Exactly solvable pieces for the spin-5/2 Heisenberg model on the J₁–J₂ hyperoctagon lattice, J = (1, 1/4)

Spins 5/2 sit on the infinite J₁–J₂ hyperoctagon lattice. Its 3D cell has four sites (A1 to A4), and A2(0,1,0) is A2 shifted by (0,1,0) cells. Each cell's 18 bonds form two symmetry classes:
class 1, J₁ = 1: A1–A2(0,1,0), A1–A3(0,0,−1), A1–A4, A2–A3(1,0,0), A2–A4, A3–A4 (first neighbours, making a connected net)
class 2, J₂ = 1/4: A1–A2, A1–A2(−1,0,−1), A1–A3, A1–A3(1,1,0), A1–A4(0,1,0), A1–A4(0,0,−1), A2–A3, A2–A3(0,−1,−1), A2–A4(1,0,0), A2–A4(0,−1,0), A3–A4(−1,0,0), A3–A4(0,0,1) (second neighbours, making separate nets)
H = Σ J Sᵢ·Sⱼ counts each bond once, with ħ = 1. Bound the ground-state energy per site, e.

Decimal bounds are rounded outwards (lower ones down, upper ones up). Gaps and percentages come from the printed numbers.

Let cₖ be the mean of ⟨S·S⟩ over class k. The classes have 3/2 and 3 bonds per site, so e = (3/2)c₁ + (3/4)c₂. An operator inequality on a small piece, averaged over its symmetry copies, constrains c₁ and c₂ in any state. Minimizing e under such constraints gives a lower bound. A piece's sites are numbered as listed, and a sum of spins shares its letter with its quantum number.

Single bonds allow −35/4 ≤ c₁, c₂ ≤ 25/4, so e ≥ −315/16, with the optimum c = (−35/4, −35/4).

Stars.
(a) On the four-arm star {A1, A2, A4, A2(0,1,0), A3(0,0,−1)}, K = S₂+S₃+S₄+S₅ and T = S₁+K give S₁·K = (1/2)T(T+1) − (1/2)K(K+1) − 35/8, with minimum −55/2 at (K, T) = (10, 15/2) (next −25 at (9, 13/2), then −45/2 at (8, 11/2)). Its bonds 1–3, 1–4, 1–5 (class 1) and 1–2 (class 2) give 3c₁ + c₂ ≥ −55/2, which the last optimum's −35 violates.
(b) On the nine-arm star {A1, A2, A3, A4, A2(0,1,0), A3(0,0,−1), A4(0,1,0), A4(0,0,−1), A2(−1,0,−1), A3(1,1,0)}, K = S₂+…+S₁₀ and T = S₁+K give S₁·K = (1/2)T(T+1) − (1/2)K(K+1) − 35/8, with minimum −235/4 at (K, T) = (45/2, 20) (next −225/4 at (43/2, 19), then −215/4 at (41/2, 18)). Its bonds 1–4, 1–5, 1–6 (class 1) and 1–2, 1–3, 1–7, 1–8, 1–9, 1–10 (class 2) give 3c₁ + 6c₂ ≥ −235/4, which the last optimum's −315/4 violates.
By (a) and (b), e = (9/20)(3c₁ + c₂) + (1/20)(3c₁ + 6c₂) ≥ −99/8 − 47/16 = −245/16, now at c = (−85/12, −25/4).

Simplices.
(c) On the triangle {A1, A2, A4}, T = S₁+S₂+S₃ gives S₁·S₂ + S₁·S₃ + S₂·S₃ = (1/2)T(T+1) − 105/8, with minimum −51/4 at T = 1/2 (next −45/4 at 3/2, then −35/4 at 5/2). Its bonds 1–3, 2–3 (class 1) and 1–2 (class 2) give 2c₁ + c₂ ≥ −51/4, which the last optimum's −245/12 violates.
By (c), e = (3/4)(2c₁ + c₂) ≥ −153/16, now at c = (−83/12, 13/12).

Complete multipartite pieces gain nothing, as c = (−83/12, 13/12) still satisfies the one inequality kept for these pieces: 4c₁ + 4c₂ ≥ −55, from equal weights on the complete bipartite graph of 2 + 4 sites {A1, A4, A2, A3, A2(0,1,0), A3(0,0,−1)}.

Pieces with weighted inner bonds.
(d) On the tetrahedron {A1, A4, A2(0,1,0), A3(0,0,−1)}, K = S₂+S₃+S₄ and T = S₁+K give 9S₁·K + 5(S₂·S₃ + S₂·S₄ + S₃·S₄) = (9/2)T(T+1) − 2K(K+1) − 105, with minimum −255/2 at (K, T) = (7/2, 1) and (9/2, 2) (next −245/2 at (5/2, 0) and (11/2, 3), then −227/2 at (5/2, 1)). Its bonds 1–2, 1–3, 1–4 (class 1) and 2–3, 2–4, 3–4 (class 2), counted with their weights, give 27c₁ + 15c₂ ≥ −255/2, which the last optimum's −341/2 violates.
(e) On the tetrahedron {A1, A4, A2(0,1,0), A3(0,0,−1)}, K = S₂+S₃+S₄ and T = S₁+K give 11S₁·K + 5(S₂·S₃ + S₂·S₄ + S₃·S₄) = (11/2)T(T+1) − 3K(K+1) − 455/4, with minimum −155 at (K, T) = (9/2, 2) and (11/2, 3) (next −150 at (7/2, 1) and (13/2, 4), then −140 at (5/2, 0) and (15/2, 5)). Its bonds 1–2, 1–3, 1–4 (class 1) and 2–3, 2–4, 3–4 (class 2), counted with their weights, give 33c₁ + 15c₂ ≥ −155, which the last optimum's −212 violates.
By (d) and (e), e = (1/40)(27c₁ + 15c₂) + (1/40)(33c₁ + 15c₂) ≥ −51/16 − 31/8 = −113/16, now at c = (−55/12, −1/4).

Trial states give upper bounds.
Point the spins in a plane, with A1 at 0°, A2 at 60°, A3 at 120°, A4 at 240°, and turn them by 60°, 60° and 300° per cell along the three axes. Then c₁ = (25/6)cos 120° + (25/12)cos 180° and c₂ = (25/6)cos 60° + (25/12)cos 120°, so e ≤ −175/32 = −5.46875.
Put A3 and A4 down and A1 and A2 up in every cell. Then 4 of 6 and 8 of 12 bonds are antiparallel, so c = (−25/12, −25/12) and e ≤ −75/16 = −4.6875.
On each antiparallel bond of class 1, with i up and j down, now apply exp(−2iθ SˣᵢSʸⱼ), and write s = sin θ, u = cos θ. These gates commute, and a partner of spin S shortens a site's mean spin by u^(2S). Summing 2S over a site's partners gives m = 10. With g = uᵐ⁻¹, a gated bond's ⟨S·S⟩ is multiplied by gᵢgⱼ + s(gᵢ + gⱼ), and any other's by u^(2S) for each partner that its ends don't share:
  c₁ = −(25/6)u¹⁸ + (25/12)u²⁰ − (25/3)su⁹
  c₂ = (25/12)u¹⁰ − (25/6)u²⁰
At s = 0.12, c ≈ (−2.7915, −1.6665) and e ≤ −5.4371.
Or isolate the triangles {A4, A1, A2} and {A3, A1(0,0,1), A2(−1,0,0)} and the bond {A3(0,0,1), A4(0,0,1)}, repeated by (1,1,0), (1,0,1) and (0,1,1). Rotation-averaged ground states make all other bonds vanish. On {A4, A1, A2}, K = S₂+S₃ and T = S₁+K give S₁·K + (1/4)S₂·S₃ = (1/2)T(T+1) − (3/8)K(K+1) − 105/16, with minimum −215/16 at (K, T) = (5, 5/2). So e ≤ (−2 × 215/16 − 35/4)/8 = −285/64 < −4.4531.

Each row keeps the pieces above it, except in the last column. Gaps run from the exact fractions above to the −175/32 of the coplanar state, relative to its magnitude.
pieces added | inequalities kept for these pieces (the strongest for each left side) | e ≥ | gap | e ≥ from these and single bonds
single bonds | 4 | −19.6875 | 260% | −19.6875
stars | 7 | −15.3125 | 180% | −15.3125
simplices | 3 | −9.5625 | 75% | −9.5625
complete multipartite pieces | 1 | −9.5625 | 75% | −16.8750
pieces with weighted inner bonds | 320 | −7.0625 | 29% | −7.0625
The last column also rests on:
  for complete multipartite pieces, e = (3/4)c₁ + (3/16)(4c₁ + 4c₂) ≥ −105/16 − 165/16 = −135/8
Of the inequalities kept in all rows together, 325 aren't printed above, as no bound in the table needs them.

So −7.0625 ≤ e ≤ −5.4687. The coplanar state, with c = (−25/6, 25/24), leaves slack 245/8 in (d) and 265/8 in (e). Multiplied by 1/40 and 1/40, that is 48% and 52% of the gap of 51/32. With e ≤ −175/32, single bonds and the lettered inequalities force −7.538 ≤ c₁ ≤ 0.730.

Varying J₂ alone also uses:
  9c₁ + 3c₂ ≥ −45, from weights 3 (1–2, 1–3, 1–4) and 1 (2–3, 2–4, 3–4) on the tetrahedron {A1, A4, A2(0,1,0), A3(0,0,−1)}
  21c₁ + 15c₂ ≥ −105, from weights 7 (1–2, 1–3, 1–4) and 5 (2–3, 2–4, 3–4) on the tetrahedron {A1, A4, A2(0,1,0), A3(0,0,−1)}
  39c₁ + 15c₂ ≥ −375/2, from weights 13 (1–2, 1–3, 1–4) and 5 (2–3, 2–4, 3–4) on the tetrahedron {A1, A4, A2(0,1,0), A3(0,0,−1)}
  17c₁ + 18c₂ ≥ −385/4, from weights 5 (1–2) and 3 (1–3, 1–4, 1–5, 1–6, 2–3, 2–4, 2–5, 2–6, 3–4, 5–6) on the 6-site piece {A1, A4, A2, A3, A2(0,1,0), A3(0,0,−1)}
  51c₂ ≥ −765/4, from weights 6 (1–2, 1–3, 1–4, 1–5, 1–6, 1–7) and 5 (2–3, 4–5, 6–7) on the three-triangle windmill {A1, A2, A3, A4(0,1,0), A3(1,1,0), A4(0,0,−1), A2(−1,0,−1)}
The bound is then a broken line:
J₂ | optimal c | e ≥
0 to 1/6 | (−85/12, 25/4) | −85/8 + (75/4)J₂
1/6 to 5/26 | (−25/4, 15/4) | −75/8 + (45/4)J₂
5/26 to 5/22 | (−65/12, 19/12) | −65/8 + (19/4)J₂
5/22 to 5/18 | (−55/12, −1/4) | −55/8 − (3/4)J₂
5/18 to 5/14 | (−15/4, −7/4) | −45/8 − (21/4)J₂
5/14 to 9/17 | (−595/164, −315/164) | −1785/328 − (945/164)J₂
9/17 to 2 | (−115/68, −15/4) | −345/136 − (45/4)J₂